Raising a lower bound a few Pauli strings at a time: 4 electrons in 4 orbitals of oxirene with its C1–O bond stretched to 1.70 Å, with one electron removed

Oxirene (C₂H₂O, SMILES C1=CO1, with its heavy atoms numbered from the left), with its C1–O bond stretched from 1.46 to 1.70 Å. Bond lengths in Å: C1–C2 1.28. We keep 4 electrons in 4 atom-centred combinations of RHF/6-31G orbitals, and freeze the other 18. They are 1 = p(C1), 2 = p(O), 3 = p′(C1), 4 = p(C2).

Let a_p and b_p remove an up and a down electron from orbital p, and E_pq = a_p†a_q + b_p†b_q. Then H = Σ h_pq E_pq + ½ Σ (pq|rs) (E_pq E_rs − δ_qr E_ps) is defined by these rounded integrals, with h_pq = h_qp and (pq|rs) = (qp|rs) = (rs|pq). Any others are set to zero. That can drop small repulsion integrals, apart from their mean field, which we add to h. With that and the rounding, this H is only a model of the active space. Energies are in millihartree.
h11 = −1481, h22 = −1700, h33 = −1463, h44 = −1403, h12 = −143, h34 = −136
(11|11) = 620, (11|22) = 366, (11|33) = 547, (11|44) = 351, (22|22) = 772, (22|33) = 287, (22|44) = 350, (33|33) = 613, (33|44) = 335, (44|44) = 633
(12|12) = 9, (13|13) = 34, (14|14) = 3, (24|24) = 3, (34|34) = 5
(11|12) = −10, (11|34) = −7, (22|12) = −25, (22|34) = −10, (33|12) = −9, (33|34) = −4, (44|12) = 5, (44|34) = −7

Here we take one electron away, and keep the same orbitals and geometry.

Number the spin orbitals so that c_p = a_p and c_(p+4) = b_p. The Jordan–Wigner transformation gives each a qubit, with c_j = Z_1⋯Z_(j−1)(X_j + iY_j)/2, so that its occupation is (1 − Z_j)/2. Then H is this sum:
−3178.5 − 35 Z1 + 158.5 Z2 + 3.5 Z3 + 28 Z4 − 35 Z5 + 158.5 Z6 + 3.5 Z7 + 28 Z8 − 82.25 Y1Y2 − 82.25 X1X2 − 79.25 Y3Y4 − 79.25 X3X4 − 82.25 Y5Y6 − 82.25 X5X6 − 79.25 Y7Y8 − 79.25 X7X8 + 89.25 Z1Z2 + 128.25 Z1Z3 + 87 Z1Z4 + 155 Z1Z5 + 91.5 Z1Z6 + 136.75 Z1Z7 + 87.75 Z1Z8 + 71.75 Z2Z3 + 86.75 Z2Z4 + 91.5 Z2Z5 + 193 Z2Z6 + 71.75 Z2Z7 + 87.5 Z2Z8 + 82.5 Z3Z4 + 136.75 Z3Z5 + 71.75 Z3Z6 + 153.25 Z3Z7 + 83.75 Z3Z8 + 87.75 Z4Z5 + 87.5 Z4Z6 + 83.75 Z4Z7 + 158.25 Z4Z8 + 89.25 Z5Z6 + 128.25 Z5Z7 + 87 Z5Z8 + 71.75 Z6Z7 + 86.75 Z6Z8 + 82.5 Z7Z8 + 1.75 Z1Y3Y4 + 1.75 Z1X3X4 + 2.5 Z1Y5Y6 + 2.5 Z1X5X6 + 1.75 Z1Y7Y8 + 1.75 Z1X7X8 + 2.25 Y1Y2Z3 − 1.25 Y1Y2Z4 + 2.5 Y1Y2Z5 + 6.25 Y1Y2Z6 + 2.25 Y1Y2Z7 − 1.25 Y1Y2Z8 + 2.25 X1X2Z3 − 1.25 X1X2Z4 + 2.5 X1X2Z5 + 6.25 X1X2Z6 + 2.25 X1X2Z7 − 1.25 X1X2Z8 + 2.5 Z2Y3Y4 + 2.5 Z2X3X4 + 6.25 Z2Y5Y6 + 6.25 Z2X5X6 + 2.5 Z2Y7Y8 + 2.5 Z2X7X8 + 2.25 Z3Y5Y6 + 2.25 Z3X5X6 + Z3Y7Y8 + Z3X7X8 + 1.75 Y3Y4Z5 + 2.5 Y3Y4Z6 + Y3Y4Z7 + 1.75 Y3Y4Z8 + 1.75 X3X4Z5 + 2.5 X3X4Z6 + X3X4Z7 + 1.75 X3X4Z8 − 1.25 Z4Y5Y6 − 1.25 Z4X5X6 + 1.75 Z4Y7Y8 + 1.75 Z4X7X8 + 1.75 Z5Y7Y8 + 1.75 Z5X7X8 + 2.25 Y5Y6Z7 − 1.25 Y5Y6Z8 + 2.25 X5X6Z7 − 1.25 X5X6Z8 + 2.5 Z6Y7Y8 + 2.5 Z6X7X8 + 2.25 Y1Y2Y5Y6 + 2.25 Y1Y2X5X6 + 2.25 X1X2Y5Y6 + 2.25 X1X2X5X6 + 1.25 Y3Y4Y7Y8 + 1.25 Y3Y4X7X8 + 1.25 X3X4Y7Y8 + 1.25 X3X4X7X8 + 8.5 Y1Z2Y3Y5Z6Y7 + 8.5 Y1Z2Y3X5Z6X7 + 8.5 X1Z2X3Y5Z6Y7 + 8.5 X1Z2X3X5Z6X7 + 0.75 Y2Z3Y4Y6Z7Y8 + 0.75 Y2Z3Y4X6Z7X8 + 0.75 X2Z3X4Y6Z7Y8 + 0.75 X2Z3X4X6Z7X8 + 0.75 Y1Z2Z3Y4Y5Z6Z7Y8 + 0.75 Y1Z2Z3Y4X5Z6Z7X8 + 0.75 X1Z2Z3X4Y5Z6Z7Y8 + 0.75 X1Z2Z3X4X5Z6Z7X8

E₀ is the lowest energy of this finite-basis H for N↑ = 2 up and N↓ = 1 down electrons. ⟨H⟩ is linear in the moments, the expectation values of Pauli strings. As H is real, we can take the state to be real. Then strings with an odd number of Y's have moment zero, and so do those that change N↑ by an odd number. Minimizing ⟨H⟩ over all values of the moments that meet a chosen set of necessary conditions is a semidefinite program, and gives a lower bound (the moment or sum-of-squares hierarchy, or bootstrap).

The conditions that we impose are:
- Box bounds: every moment is within ±1.
- The square O†O has ⟨O†O⟩ ≥ 0 for every real combination O of the operators in a chosen basis, so that their moment matrix ⟨A†B⟩ is positive semidefinite. The basis can hold 1 and any string that is quadratic in the fermions: a single Z, or X or Y on each of two qubits with Z's between them, times i if it has one Y. The matrix has two blocks: mixed, for those that change N↑ by one, and same-spin, for the others. A moment enters the program when it first appears in H or in a condition, so a larger basis can bring new unknowns. So we test a candidate on the known part of its matrix, leaving out the operators whose products with it are new moments.
- Sum rules: ⟨(2N↑ − 4)P⟩ = ⟨(2N↓ − 2)P⟩ = 0 for every operator P that the basis can hold, where 2N↑ = 4 − Z1 − Z2 − Z3 − Z4 and 2N↓ = 4 − Z5 − Z6 − Z7 − Z8.

This H is small enough to diagonalize, so we do that first. To make a trial state, we take the main kets of the exact lowest state, and optimize and round their amplitudes. This trial state, which we don't normalize, gives an upper bound. Its kets give the qubits in order, with Z = 1 on 0 and Z = −1 on 1.
ψ = 20|01100100⟩ + 16|10100100⟩ + 15|10010100⟩ + 14|01101000⟩ + 14|01011000⟩ + 14|01010100⟩ + 6|10011000⟩ + 5|10101000⟩
Its energy is U ≈ −3888.476. By the gap we mean U minus the lower bound, and by a gain or loss a rise or fall of the lower bound. We also use E₀ to judge our progress and decide when to stop.

We start with these operators in the basis:
Block same-spin: 1, Z1, iY1X2, Y1Y2, iY1Z2X3, Y1Z2Y3, iY1Z2Z3X4, Y1Z2Z3Y4, X1X2, iX1Y2, X1Z2X3, iX1Z2Y3, X1Z2Z3X4, iX1Z2Z3Y4, Z2, iY2X3, Y2Y3, iY2Z3X4, Y2Z3Y4, X2X3, iX2Y3, X2Z3X4, iX2Z3Y4, Z3, iY3X4, Y3Y4, X3X4, iX3Y4, Z4
The bound is then −4628.

At each step we look for single operators or small groups that would rule out the current minimizer, and shortlist them, mainly by cheap estimates that use ψ. We try each candidate by solving again, and keep the one that raises the bound most per operator. Those that we show or work through are picked afterwards: the winner, and a sample that favours large gains and violations. Choices are made before rounding, and ties or very near ties are broken arbitrarily. Gains, losses and computed bounds follow from the rounded gaps, so a very small gain or loss shows as zero. Moments, matrix entries, weights and other diagnostics are each rounded from unrounded values, so they can disagree in the last digits, or show as zero when small. Numbers are computed in floating point unless they are called proved. Proved bounds are rounded outwards, and the windows between them come from the printed numbers. By the minimizer we mean the optimal moments, taken near their analytic centre if they aren't unique.

The dual solution is a certificate: it writes ⟨H⟩ as the bound plus nonnegative terms, such as weighted squares. A term's slack is its value in ψ, so the slacks add up to the gap and show where the bound, or ψ, falls short. In a tight certificate, an operator's square can therefore have a large weight only if the operator nearly annihilates ψ. A certificate's split into squares isn't unique, so squares that we quote in different places can come from different splits.

Step 1. The gap is 740. We try 20 candidates, and show 10.
Terms with most slack, taking at most one from each block: 148(1 + ⟨Z2Z6⟩) has 127; 53(1 + ⟨Z4Z8⟩) has 61.
(a) The minimizer has ⟨Z1Y5Y6⟩ = −1 (0.40 in ψ; coefficient 2.5 in ⟨H⟩, counting every term with this moment), ⟨Z2Y5Y6⟩ = −1 (−0.40 in ψ; coefficient 6.25 in ⟨H⟩) and ⟨Z1Z2⟩ = −1. For O = Z1 + Z2 + Y5Y6,
⟨O†O⟩ = 3 + 2⟨Z1Z2⟩ + 2⟨Z1Y5Y6⟩ + 2⟨Z2Y5Y6⟩ = 3.00 − 2.00 − 2.00 − 2.00 = −3.00, against 1.0 in ψ.
Adding Y5Y6 would bring in 10 new moments, and constrain ⟨Y5Y6⟩, ⟨Y1Y2Y5Y6⟩, ⟨X1X2Y5Y6⟩, ⟨Z4Y5Y6⟩ and ⟨Z2Y5Y6⟩, whose box-bound terms have slack 4 + 4 + 4 + 3 + 2 = 17. It gains 15. The new minimizer satisfies this square mainly by moving ⟨Z1Y5Y6⟩ from −1 to 0.40.
(b) The minimizer has ⟨Z2Z6⟩ = −1 (−0.14 in ψ), ⟨Z3Z6⟩ = 1 (0.16 in ψ), ⟨Y3Y4Z6⟩ = −1 (−0.38 in ψ; coefficient 2.5 in ⟨H⟩), ⟨Z2Z3⟩ = 0.14 and ⟨Z2Y3Y4⟩ = −0.38. For O = Z6 + 0.7 Z2 + 0.7 Y3Y4 − 0.6 Z3,
⟨O†O⟩ = 2.34 + 1.4⟨Z2Z6⟩ + 1.4⟨Y3Y4Z6⟩ − 1.2⟨Z3Z6⟩ + 0.98⟨Z2Y3Y4⟩ − 0.84⟨Z2Z3⟩ = 2.34 − 1.40 − 1.40 − 1.20 − 0.37 − 0.12 = −2.15, against 1.0 in ψ.
Adding Z6 would constrain ⟨Z2Z6⟩, ⟨Z1Z6⟩, ⟨Z3Z6⟩, ⟨Z6⟩ and 3 more, whose box-bound terms have slack 127 + 15 + 7 + 6 + 9 = 164. It gains 187.
Gains from other candidates: Z5, Z6 and Z8 → 444; Z5, Z7 and Z8 → 444; X5X6 → 15; Z6, Z7 and Z8 → 444; X6Z7X8 → 2; Z7 → 98; Z8 → 140; iY2Z3Z4Z5Z6X7, Y2Z3Z4Z5Z6Y7 and iX2Z3Z4Z5Z6Y7 → 14.
We keep Z6.

In tables, O combines the new operators, and perhaps some already in the basis, so that its square has a negative average at the minimizer.

Step 2. The gap is 553. We try 21 candidates, and show 9.
The off-diagonal moments that lower the minimizer's energy most, relative to ψ, are ⟨Y7Y8⟩ = 1 (0.00 in ψ; coefficient −79.25 in ⟨H⟩) and ⟨X7X8⟩ = 1 (0.00 in ψ; coefficient −79.25 in ⟨H⟩).
The minimizer has ⟨Z6⟩ = −1.00 (−0.41 in ψ) and ⟨Y5Y6⟩ = 1. For O = Z6 + 0.7 iY5X6 + 0.7,
⟨O†O⟩ = 1.98 − 1.4⟨Y5Y6⟩ + 1.4⟨Z6⟩ = 1.98 − 1.40 − 1.40 = −0.82, against 0.23 in ψ.
Adding iY5X6 would bring in 12 new moments, and constrain ⟨Y5Y6⟩, whose box-bound term has slack 4. It gains 54.
Other candidates:
add | O | ⟨O†O⟩ | in ψ | gain
Z5 | Z5 + 0.7 Z1 + 0.7 Z3 | −0.85 | 1.4 | 44
Z5, Y7Y8, Z8 | Z5 − 0.8 Z2 + 0.8 Z3 − 0.8 Y7Y8 − 0.8 Z8 | −8.0 | 2.1 | 335
Y5Y6 | Z1 + Z2 + Y5Y6 | −3.0 | 1.0 | 41
X5X6 | Z1 + Z2 + X5X6 | −3.0 | 1.0 | 41
X5Z6X7 | X1Z2X3 + X5Z6X7 + 0.6 Y1Z2Y3 − 0.6 iX1Z2Z3Y4 | −1.6 | 1.7 | 17
Z7 | Z7 + 0.6 Z3 − 0.5 Z2 − 0.5 Y3Y4 | −1.2 | 0.79 | 62
Z8 | Z8 + 0.7 Z6 − 0.6 Z1 + 0.6 Z4 | −2.2 | 1.1 | 213
X1Z2Z3Z4X5, iY2Z3Z4X5, Y2Z3Z4Z5Y6 | X1Z2Z3Z4X5 − iY2Z3Z4X5 − Y2Z3Z4Z5Y6 | −2.9 | 1.1 | 5
We keep Z8. To see why Z8 and the constant go together, note that Z8|01100100⟩ = |01100100⟩. So this ket of ψ is annihilated by Z8 − 1. Its square averages to 0 in ψ, against 1.0 for Z8 alone. The new certificate has Z8 in the square of Z8 + 0.72 Z4 + 0.57 iY3X4 − 0.5 + …, with weight 49.

Step 3. The gap is 340. We try 22 candidates, and show 9.
(a) The minimizer has ⟨Y7Y8⟩ = 1 (0.00 in ψ; coefficient −79.25 in ⟨H⟩), ⟨Y3Y4Y7Y8⟩ = −1 (0.00 in ψ; coefficient 1.25 in ⟨H⟩) and ⟨Y3Y4⟩ = 0.98. For O = Y3Y4 + Y7Y8 − 1,
⟨O†O⟩ = 3 + 2⟨Y3Y4Y7Y8⟩ − 2⟨Y3Y4⟩ − 2⟨Y7Y8⟩ = 3.00 − 2.00 − 1.96 − 2.00 = −2.96, against 1.0 in ψ.
Adding Y7Y8 would bring in 10 new moments, and constrain ⟨Y7Y8⟩, ⟨Z6Y7Y8⟩, ⟨Y3Y4Y7Y8⟩, ⟨X3X4Y7Y8⟩ and 2 more, whose box-bound terms have slack 25 + 25 + 1 + 1 + 2 = 54. It gains 68.
(b) The minimizer has ⟨X1X2X5X6⟩ = −1 (0.81 in ψ; coefficient 2.25 in ⟨H⟩), ⟨X1X2⟩ = 0.95 and ⟨X5X6⟩ = 1. For O = iX1Z2Z3Z4Y5 − X1Z2Z3Z4Z5X6 + iY2Z3Z4Z5X6,
⟨O†O⟩ = 3 − 2⟨X5X6⟩ + 2⟨X1X2X5X6⟩ − 2⟨X1X2⟩ = 3.00 − 2.00 − 2.00 − 1.90 = −2.90, against 1.1 in ψ.
Adding iX1Z2Z3Z4Y5, X1Z2Z3Z4Z5X6 and iY2Z3Z4Z5X6 would constrain ⟨X5X6⟩ and ⟨X1X2X5X6⟩, whose box-bound terms have slack 4 + 4 = 8. They gain 5. The new minimizer satisfies this square mainly by moving ⟨X1X2X5X6⟩ from −1 to 0.93.
Gains from other candidates: Y5Y6 → 33; X5X6 → 33; Y6Z7Y8 → 2; iY7X8 → 62; Y7Y8 and X7X8 → 76; X7X8 → 68; iX7Y8 → 62.
We keep Y7Y8.

Step 4. The gap is 272.0. We try 21 candidates, and show 7.
Off the diagonal, the energy is lowered most by ⟨Y7Y8⟩ = 0.72 (0.00 in ψ; coefficient −79.25 in ⟨H⟩), ⟨X7X8⟩ = 0.72 (0.00 in ψ; coefficient −79.25 in ⟨H⟩) and ⟨Y5Y6⟩ = 1 (0.84 in ψ; coefficient −82.25 in ⟨H⟩).
The minimizer has ⟨Y1Z2Z3Y4X5Z6Z7X8⟩ = −1 (0.00 in ψ; coefficient 0.75 in ⟨H⟩), ⟨X1Z2Z3X4X5Z6Z7X8⟩ = −1 (0.00 in ψ; coefficient 0.75 in ⟨H⟩) and ⟨Z1Z4⟩ = 0.17. For O = X5Z6Z7X8 + 0.8 Y1Z2Z3Y4 + 0.8 X1Z2Z3X4,
⟨O†O⟩ = 2.28 + 1.6⟨Y1Z2Z3Y4X5Z6Z7X8⟩ + 1.6⟨X1Z2Z3X4X5Z6Z7X8⟩ − 1.28⟨Z1Z4⟩ = 2.28 − 1.60 − 1.60 − 0.22 = −1.14, against 2.1 in ψ.
Adding X5Z6Z7X8 would bring in 10 new moments, and constrain ⟨Y1Z2Z3Y4X5Z6Z7X8⟩ and ⟨X1Z2Z3X4X5Z6Z7X8⟩, whose box-bound terms have slack 1 + 1 = 2. It gains 1.3.
Other candidates:
add | O | ⟨O†O⟩ | in ψ | gain
Z5 | Z4 − Z5 + 0.7 Z3 + 0.5 Z8 | −2.7 | 0.88 | 54.0
iY5X6 | Z6 + 0.8 iY5X6 − 0.7 Y7Y8 + 0.6 | −0.67 | 0.65 | 54.6
X5X6 | X5X6 − 0.9 Z4 − 0.8 Z3 − 0.5 Z8 | −3.2 | 0.41 | 31.4
iX5Y6 | Z6 − 0.8 iX5Y6 − 0.7 Y7Y8 + 0.6 | −0.67 | 0.65 | 54.6
X6Z7X8 | X6Z7X8 + 0.9 Y2Z3Y4 + 0.6 iY2X3 + 0.6 X2Z3X4 | −1.2 | 1.6 | 1.3
X1Z2Z3Z4X5, iX1Z2Z3Z4Z5Y6, iY2Z3Z4X5 | iX1Z2Z3Z4Z5Y6 − 0.9 X1Z2Z3Z4X5 + 0.9 iY2Z3Z4X5 | −2.1 | 1.1 | 3.8
We keep iY5X6. Note that iY5X6|01101000⟩ = −Z6|01100100⟩. These kets have amplitudes 14 and 20 in ψ, so they cancel in iY5X6 + 0.7 Z6. Its square averages to 0.31 in ψ, against 1.0 for iY5X6 alone. The new certificate has iY5X6 in the square of Z6 + 0.84 iY5X6 − 0.47 Z3 − 0.45 Z1 + …, with weight 93.

Step 5. The gap is 217.4. We try 20 candidates, and show 10.
Terms with most slack: 56(1 − ⟨Z5Y7Y8⟩) has 56; 35(1 + ⟨Z3Z7⟩) has 30.
(a) The minimizer has ⟨X1X2X5X6⟩ = −1 (0.81 in ψ; coefficient 2.25 in ⟨H⟩), ⟨X1X2⟩ = 0.79 and ⟨X5X6⟩ = 0.84. For O = iX1Z2Z3Z4Y5 + iY2Z3Z4Z5X6 − 0.9 X1Z2Z3Z4Z5X6,
⟨O†O⟩ = 2.81 + 2⟨X1X2X5X6⟩ − 1.8⟨X5X6⟩ − 1.8⟨X1X2⟩ = 2.81 − 2.00 − 1.51 − 1.42 = −2.12, against 1.3 in ψ.
Adding iX1Z2Z3Z4Y5, X1Z2Z3Z4Z5X6 and iY2Z3Z4Z5X6 would constrain ⟨X1X2X5X6⟩, whose box-bound term has slack 4. They gain 2.9.
(b) The minimizer has ⟨Y3Y4X7X8⟩ = −1 (0.00 in ψ; coefficient 1.25 in ⟨H⟩), ⟨X7X8⟩ = 0.63 (0.00 in ψ; coefficient −79.25 in ⟨H⟩) and ⟨Y3Y4⟩ = 0.91. For O = Y3Y4 + 0.9 X7X8 − 0.9,
⟨O†O⟩ = 2.62 + 1.8⟨Y3Y4X7X8⟩ − 1.8⟨Y3Y4⟩ − 1.62⟨X7X8⟩ = 2.62 − 1.80 − 1.64 − 1.02 = −1.84, against 0.86 in ψ.
Adding X7X8 would bring in 10 new moments, and constrain ⟨Y3Y4X7X8⟩, ⟨X3X4X7X8⟩, ⟨Z2X7X8⟩ and ⟨Z3X7X8⟩, whose box-bound terms have slack 1 + 1 + 1 + 1 = 4. It gains 7.8.
Gains from other candidates: Z5 → 81.3; Z5, Y5Y6 and X5X6 → 116.8; Y5Y6 → 14.8; Y5Z6Y7 → 12.2; X5X6 → 27.4; Y6Z7Y8 → 1.2; Z7 → 81.3; iX7Y8 → 17.8.
We keep Z5. Note that Z5|01101000⟩ = iY5X6|01100100⟩. These kets have amplitudes 14 and 20 in ψ, so they cancel in Z5 − 0.7 iY5X6. Its square averages to 0.31 in ψ, against 1.0 for Z5 alone. The new certificate has Z5 in the square of Z5 − 0.63 iY5X6 − 0.48 Y7Y8 − 0.44 + …, with weight 67.

Step 6. The gap is 136.1. We try 17 candidates, and show 12.
Terms with most slack: the square of Y7Y8 − 0.71 Z5 − 0.69 Z6 − 0.21 + … with weight 46 has 46.
(a) The minimizer has ⟨Y2Z3Y4X6Z7X8⟩ = −1 (0.00 in ψ; coefficient 0.75 in ⟨H⟩), ⟨X2Z3X4X6Z7X8⟩ = −1 (0.00 in ψ; coefficient 0.75 in ⟨H⟩) and ⟨Z2Z4⟩ = −0.17. For O = X6Z7X8 + 0.7 Y2Z3Y4 + 0.7 X2Z3X4,
⟨O†O⟩ = 1.98 + 1.4⟨Y2Z3Y4X6Z7X8⟩ + 1.4⟨X2Z3X4X6Z7X8⟩ − 0.98⟨Z2Z4⟩ = 1.98 − 1.40 − 1.40 + 0.17 = −0.65, against 2.1 in ψ.
Adding X6Z7X8 would bring in 10 new moments, and constrain ⟨Y2Z3Y4X6Z7X8⟩ and ⟨X2Z3X4X6Z7X8⟩, whose box-bound terms have slack 1 + 1 = 2. It gains 1.0.
(b) The minimizer has ⟨X3X4X7X8⟩ = −1 (0.00 in ψ; coefficient 1.25 in ⟨H⟩), ⟨Z2X7X8⟩ = −1 (0.00 in ψ; coefficient 2.5 in ⟨H⟩), ⟨Z5X7X8⟩ = 1 (0.00 in ψ; coefficient 1.75 in ⟨H⟩), ⟨Z2Z5⟩ = −0.27, ⟨Z2X3X4⟩ = −0.50 and ⟨X3X4Z5⟩ = 0.53. For O = X7X8 + 0.8 X3X4 + 0.6 Z2 − 0.6 Z5,
⟨O†O⟩ = 2.36 + 1.6⟨X3X4X7X8⟩ + 1.2⟨Z2X7X8⟩ − 1.2⟨Z5X7X8⟩ + 0.96⟨Z2X3X4⟩ − 0.96⟨X3X4Z5⟩ − 0.72⟨Z2Z5⟩ = 2.36 (diagonal) − 4.79 (cross terms) = −2.43, against 1.6 in ψ.
Adding X7X8 would bring in 10 new moments, and constrain ⟨Y3Y4X7X8⟩, ⟨X3X4X7X8⟩, ⟨Z2X7X8⟩, ⟨Z3X7X8⟩ and ⟨Z5X7X8⟩, whose box-bound terms have slack 1 + 1 + 1 + 1 + 1 = 5. It gains 30.7.
Gains from other candidates: Y5Y6 → 19.0; Y5Z6Y7 → 12.9; Y5Z6Y7 and X5Z6X7 → 28.2; Y5Z6Z7Y8 → 1.0; X5X6 → 21.8; iX5Y6 → 18.1; X5Z6X7 → 12.9; iY7X8 → 30.2; iX7Y8 → 29.9; iY1Z2Z3Z4X5, Y1Z2Z3Z4Z5Y6 and X2Z3Z4X5 → 2.1.
We keep X7X8. Note that X7X8|01100100⟩ = −Y7Y8|01100100⟩. So this ket of ψ is annihilated by X7X8 + Y7Y8. Its square averages to 0 in ψ, against 1.0 for X7X8 alone. The new certificate has X7X8 in the square of Z5 + 0.98 Z6 − 0.65 Y7Y8 − 0.65 X7X8 − 0.03 X3X4 + …, with weight 35, and its cross terms with X7X8 supply all of the coefficient 1.25 of ⟨X3X4X7X8⟩ in ⟨H⟩.

Step 7. The gap is 105.4. We try 16 candidates, and show 7.
Off the diagonal, the energy is lowered most by ⟨Y7Y8⟩ = 0.57 (0.00 in ψ; coefficient −79.25 in ⟨H⟩), ⟨X7X8⟩ = 0.57 (0.00 in ψ; coefficient −79.25 in ⟨H⟩), ⟨Y1Z2Y3Y5Z6Y7⟩ = −1 (0.00 in ψ; coefficient 8.5 in ⟨H⟩) and ⟨Y1Z2Y3X5Z6X7⟩ = −1 (0.00 in ψ; coefficient 8.5 in ⟨H⟩).
add | O | ⟨O†O⟩ | in ψ | gain
Y5Y6 | Y5Y6 − 0.9 Z4 − 0.8 Z3 − 0.5 Z8 | −3.2 | 0.41 | 33.8
X5X6 | X5X6 − 0.9 Z4 − 0.8 Z3 − 0.5 Z8 | −3.2 | 0.41 | 38.1
X5Z6X7 | X5Z6X7 + 0.7 Y1Z2Y3 + 0.7 X1Z2X3 | −0.70 | 2.1 | 13.5
Y6Z7Y8 | Y6Z7Y8 + 0.7 Y2Z3Y4 + 0.7 X2Z3X4 | −0.70 | 2.1 | 1.2
X6Z7X8 | X6Z7X8 + 0.7 Y2Z3Y4 + 0.7 X2Z3X4 | −0.70 | 2.1 | 1.2
iY7X8 | Z8 + 0.9 iY7X8 + 0.7 X7X8 + 0.5 Z4 − 0.4 Y7Y8 − 0.7 | −0.20 | 0.42 | 7.2
X1Z2Z3Z4X5, iX1Z2Z3Z4Z5Y6, iY2Z3Z4X5 | iX1Z2Z3Z4Z5Y6 + iY2Z3Z4X5 − 0.8 X1Z2Z3Z4X5 | −1.4 | 1.5 | 1.8
We keep X5X6. Note that X5X6|01101000⟩ = |01100100⟩. These kets have amplitudes 14 and 20 in ψ, so they cancel in X5X6 − 0.7. Its square averages to 0.31 in ψ, against 1.0 for X5X6 alone. The new certificate has X5X6 in the square of iY5X6 + 0.88 X5X6 + 0.66 Z6 − 0.53 + …, with weight 51, and its cross terms with X5X6 supply −48 of the coefficient −82.25 of ⟨X5X6⟩ in ⟨H⟩.

Step 8. The gap is 67.3. We try 15 candidates.
Terms with most slack: 8.5(1 + ⟨Y1Z2Y3Y5Z6Y7⟩) has 9; 8.5(1 + ⟨Y1Z2Y3X5Z6X7⟩) has 9; 8.5(1 + ⟨X1Z2X3Y5Z6Y7⟩) has 9.
Off the diagonal, the energy is lowered most by ⟨Y7Y8⟩ = 0.21 (0.00 in ψ; coefficient −79.25 in ⟨H⟩), ⟨X7X8⟩ = 0.21 (0.00 in ψ; coefficient −79.25 in ⟨H⟩), ⟨Y1Z2Y3Y5Z6Y7⟩ = −1 (0.00 in ψ; coefficient 8.5 in ⟨H⟩) and ⟨Y1Z2Y3X5Z6X7⟩ = −1 (0.00 in ψ; coefficient 8.5 in ⟨H⟩).
As a check, we then solve for each operator not yet in block same-spin, with these gains: Y5Y6 → 15.1; iY5Z6X7 → 0.0; Y5Z6Y7 → 13.3; iY5Z6Z7X8 → 0.0; Y5Z6Z7Y8 → 0.9; iX5Y6 → 1.4; X5Z6X7 → 13.3; iX5Z6Y7 → 0.0; X5Z6Z7X8 → 0.9; iX5Z6Z7Y8 → 0.0; iY6X7 → 0.0; Y6Y7 → 0.0; iY6Z7X8 → 0.0; Y6Z7Y8 → 1.1; X6X7 → 0.0; iX6Y7 → 0.0; X6Z7X8 → 1.1; iX6Z7Y8 → 0.0; Z7 → 0.0; iY7X8 → 1.0; iX7Y8 → 1.0.
The best of these is also the best of our candidates. We keep Y5Y6.

Step 9. The gap is 52.2. We try 14 candidates, and show 8.
add | O | ⟨O†O⟩ | in ψ | gain
Y5Z6Y7 | Y5Z6Y7 + 0.7 Y1Z2Y3 + 0.7 X1Z2X3 | −0.79 | 2.1 | 13.4
Y5Z6Y7, X5Z6X7 | Y5Z6Y7 + X5Z6X7 + 0.9 Y1Z2Y3 + 0.9 X1Z2X3 | −4.5 | 3.0 | 29.5
iX5Y6 | Y5Y6 − 0.8 Z8 − 0.7 iX5Y6 + 0.3 Z6 | −0.27 | 0.14 | 3.4
X5Z6X7 | X5Z6X7 + 0.7 Y1Z2Y3 + 0.7 X1Z2X3 | −0.79 | 2.1 | 13.4
X5Z6Z7X8 | X5Z6Z7X8 + 0.7 Y1Z2Z3Y4 + 0.7 X1Z2Z3X4 | −0.81 | 1.9 | 0.9
Y6Z7Y8 | Y6Z7Y8 + 0.7 Y2Z3Y4 + 0.7 X2Z3X4 | −0.79 | 2.1 | 1.1
iY1Z2Z3Z4Z5Z6X7, iX3Z4Y5, Y4Y5 | iX3Z4Y5 + 0.8 iY1Z2Z3Z4Z5Z6X7 + 0.6 Y4Y5 | −0.62 | 0.83 | 3.8
Y1Z2Z3Z4Z5Z6Y7, X3Z4X5, iY4X5 | X3Z4X5 − 0.8 Y1Z2Z3Z4Z5Z6Y7 − 0.6 iY4X5 | −0.62 | 0.83 | 3.8
We keep Y5Z6Y7 and X5Z6X7.

Step 10. The gap is 22.68. We try 12 candidates, and show 9.
Terms with most slack: the square of Z3 + 0.92 Z1 + 0.71 Z4 − 0.63 Z6 + … with weight 117 has 8.
Off the diagonal, the energy is lowered most by ⟨Y7Y8⟩ = 0.25 (0.00 in ψ; coefficient −79.25 in ⟨H⟩), ⟨X7X8⟩ = 0.25 (0.00 in ψ; coefficient −79.25 in ⟨H⟩) and ⟨Y1Z2Y3Y5Z6Y7⟩ = −0.25 (0.00 in ψ; coefficient 8.5 in ⟨H⟩).
add | O | ⟨O†O⟩ | in ψ | gain
Y5Z6Z7Y8 | Y5Z6Z7Y8 + 0.8 Y1Z2Z3Y4 + 0.8 X1Z2Z3X4 | −1.2 | 2.1 | 1.07
iX5Y6 | iX5Y6 − 0.8 Y5Y6 − 0.7 Z6 + 0.6 Z1 + 0.3 Z5 | −0.13 | 0.11 | 2.94
X5Z6Z7X8 | X5Z6Z7X8 + 0.8 Y1Z2Z3Y4 + 0.8 X1Z2Z3X4 | −1.2 | 2.1 | 1.07
Y6Z7Y8 | Y6Z7Y8 + 0.9 Y2Z3Y4 + 0.5 iY2X3 + 0.5 X2Z3X4 | −1.0 | 1.5 | 0.88
Y6Z7Y8, X6Z7X8 | Y2Z3Y4 + X2Z3X4 + Y6Z7Y8 + X6Z7X8 | −2.8 | 5.1 | 1.97
X6Z7X8 | X6Z7X8 + 0.9 X2Z3X4 + 0.5 Y2Z3Y4 − 0.5 iX2Y3 | −1.0 | 1.5 | 0.88
iY7X8 | Z8 + 0.8 iY7X8 − 0.8 Y7Y8 − 0.6 X5X6 + 0.5 Z6 − 0.3 Y5Y6 | −0.028 | 0.13 | 1.42
X1Z2Z3Z4X5, X2Z3Z4Z5X6, Y4Z5Z6Z7Y8 | Y4Z5Z6Z7Y8 − 0.8 X1Z2Z3Z4X5 − 0.8 X2Z3Z4Z5X6 | −1.3 | 1.9 | 0.61
X1Z2Z3Z4Z5Z6Z7X8, iX3Z4Y5, Y4Y5 | Y4Y5 − 0.8 X1Z2Z3Z4Z5Z6Z7X8 + 0.6 iX3Z4Y5 | −0.61 | 0.83 | 0.34
We keep iX5Y6.

Step 11. The gap is 19.74. We try 12 candidates, and show 8.
add | O | ⟨O†O⟩ | in ψ | gain
Y5Z6Z7Y8 | Y5Z6Z7Y8 + 0.7 Y1Z2Z3Y4 + 0.7 X1Z2Z3X4 | −1.0 | 1.9 | 1.10
Y5Z6Z7Y8, X5Z6Z7X8 | Y1Z2Z3Y4 + X1Z2Z3X4 + Y5Z6Z7Y8 + X5Z6Z7X8 | −5.0 | 2.9 | 2.56
X5Z6Z7X8 | X5Z6Z7X8 + 0.7 Y1Z2Z3Y4 + 0.7 X1Z2Z3X4 | −1.0 | 1.9 | 1.10
Y6Z7Y8 | Y6Z7Y8 + 0.9 X2Z3X4 + 0.6 Y2Z3Y4 − 0.5 iX2Y3 | −1.1 | 1.7 | 0.96
Y6Z7Y8, X6Z7X8 | Y2Z3Y4 + X2Z3X4 + Y6Z7Y8 + X6Z7X8 | −2.9 | 5.1 | 2.11
X6Z7X8 | X6Z7X8 + 0.9 Y2Z3Y4 + 0.6 X2Z3X4 + 0.5 iY2X3 | −1.1 | 1.7 | 0.96
iY1Z2Z3Z4X5, iY2Z3Z4Z5X6, iX4Z5Z6Z7Y8 | iX4Z5Z6Z7Y8 + 0.8 iY1Z2Z3Z4X5 + 0.8 iY2Z3Z4Z5X6 | −1.4 | 1.9 | 0.65
iX1Z2Z3Z4Y5, iX2Z3Z4Z5Y6, iY4Z5Z6Z7X8 | iY4Z5Z6Z7X8 + 0.8 iX1Z2Z3Z4Y5 + 0.8 iX2Z3Z4Z5Y6 | −1.4 | 1.9 | 0.65
We keep Y5Z6Z7Y8 and X5Z6Z7X8.

Steps 12 to 15, showing only what we keep:
step | gap | add | O | ⟨O†O⟩ | in ψ | gain
12 | 17.18 | Y6Z7Y8 | Y6Z7Y8 + 0.6 Y2Z3Y4 + 0.6 X2Z3X4 − 0.5 X5Z6Z7X8 | −1.0 | 1.2 | 1.00
13 | 16.18 | X6Z7X8 | X6Z7X8 + 0.6 Y2Z3Y4 + 0.6 X2Z3X4 − 0.5 Y5Z6Z7Y8 | −1.1 | 1.2 | 1.24
14 | 14.94 | iY7X8 | iX5Y6 + iY7X8 − 0.9 Y7Y8 + 0.8 Z5 − 0.5 Y5Y6 | −0.32 | 0.14 | 0.83
15 | 14.11 | iX7Y8 | iY5X6 + iX7Y8 − 0.8 Y7Y8 + 0.7 Z6 + 0.4 X5X6 | −0.44 | 0.18 | 0.72

Step 16. The gap is 13.39. We try 32 candidates, and show 4.
Terms with most slack: the square of Z3 + 0.94 Z1 − 0.73 Z6 + 0.65 Z4 + … with weight 99 has 6.5.
Off the diagonal, the energy is lowered most by ⟨Y7Y8⟩ = 0.12 (0.00 in ψ; coefficient −79.25 in ⟨H⟩), ⟨X7X8⟩ = 0.12 (0.00 in ψ; coefficient −79.25 in ⟨H⟩) and ⟨Y1Z2Y3Y5Z6Y7⟩ = −0.17 (0.00 in ψ; coefficient 8.5 in ⟨H⟩).
Gains from some candidates: iY5Z6X7 → 0.02; iY5Z6X7, iY5Z6Z7X8 and iX5Z6Y7 → 0.24; iX5Z6Y7 → 0.02; iY6Z7X8 and iX6Y7 → 0.02.
A larger group can help where its members can't. So when progress is slow, we may also add many of a block's operators at once, and repeatedly drop those that the certificate needs least. Of the groups along the way that are small enough for one step (never over 14) and keep over 15% of the gain that the pruning starts with, we take the one that gains most per operator. Blocks that lack fewer than four operators are left out. A dash means that the operators added gain too little to be worth pruning, or that pruning left no such group. In block mixed the pruning starts from only 40 of the missing operators.
block | missing operators | gain from all | group left by pruning | its gain | per operator
same-spin | 11 | 1.80 | iY5Z6X7, iX5Z6Y7, iX5Z6Z7Y8, iY6X7, Y6Y7, X6X7, iX6Y7, iX6Z7Y8, Z7 | 1.65 | 0.18
mixed | 64 | 12.58 | iY1Z2Z3Z4X5, Y1Z2Z3Z4Y5, X1Z2Z3Z4X5, iX1Z2Z3Z4Y5, X1Z2Z3Z4Z5Z6X7, iX1Z2Z3Z4Z5Z6Y7, iY2Z3Z4X5, Y2Z3Z4Y5, iY2Z3Z4Z5Z6X7, Y2Z3Z4Z5Z6Y7, iY2Z3Z4Z5Z6Z7X8, Y2Z3Z4Z5Z6Z7Y8, X2Z3Z4Z5Z6Z7X8, iX2Z3Z4Z5Z6Z7Y8 | 5.19 | 0.37
We keep iY1Z2Z3Z4X5, Y1Z2Z3Z4Y5, X1Z2Z3Z4X5, iX1Z2Z3Z4Y5, X1Z2Z3Z4Z5Z6X7, iX1Z2Z3Z4Z5Z6Y7, iY2Z3Z4X5, Y2Z3Z4Y5, iY2Z3Z4Z5Z6X7, Y2Z3Z4Z5Z6Y7, iY2Z3Z4Z5Z6Z7X8, Y2Z3Z4Z5Z6Z7Y8, X2Z3Z4Z5Z6Z7X8 and iX2Z3Z4Z5Z6Z7Y8.

With 31 operators added, the bound is −3896.68 and the gap is 8.20. We stop here to keep the program small.

Gains from completing one block: same-spin → 2.02; mixed → 7.39.
Putting every allowed operator into the basis would leave a gap of 0.759.

To see which of the first 15 choices still matter, we take each out of the final basis in turn:
operators | gain when added | loss if removed now
Z6 | 187 | 261.7
Z8 | 213 | 185.4
Y7Y8 | 68 | 4.45
iY5X6 | 54.6 | 2.64
Z5 | 81.3 | 40.3
X7X8 | 30.7 | 4.45
X5X6 | 38.1 | 14.08
Y5Y6 | 15.1 | 14.08
Y5Z6Y7, X5Z6X7 | 29.5 | 29.8
iX5Y6 | 2.94 | 2.64
Y5Z6Z7Y8, X5Z6Z7X8 | 2.56 | 2.56
Y6Z7Y8 | 1.00 | 1.34
X6Z7X8 | 1.24 | 1.34
iY7X8 | 0.83 | 3.07
iX7Y8 | 0.72 | 3.07

The sum-of-squares certificate for the conditions that we chose, rounded to rational numbers and verified in exact arithmetic, proves E₀ ≥ −3896.68. These are some of its main squares:
weight | operator | slack
142 | Z3 + 0.79 Z1 − 0.71 Z6 + 0.67 Z4 + … | 2.5
67 | Z8 + 0.77 Z4 + 0.35 iY3X4 − 0.97 + … | 0.6
33 | Z5 − 0.54 iY5X6 + 0.54 iX5Y6 − 0.35 Y7Y8 + … | 0.4
18 | Y7Y8 − 0.85 iX7Y8 − 0.62 iY7X8 − 0.47 X7X8 + … | 0.1
16 | X2Z3Z4Z5Z6Z7X8 + iX2Z3Z4Z5Z6Z7Y8 − 0.6 iY2Z3Z4Z5Z6Z7X8 + 0.6 Y2Z3Z4Z5Z6Z7Y8 + … | 0
11 | X1Z2Z3Z4X5 + iX1Z2Z3Z4Y5 + 0.83 iY1Z2Z3Z4X5 − 0.83 Y1Z2Z3Z4Y5 + … | 0.4

With the trial state, we have proved −3896.68 ≤ E₀ ≤ −3888.47, a window of 8.21. Our earlier diagonalization gave E₀ ≈ −3889.00, so the lower bound is off by 7.68 and the upper by 0.53.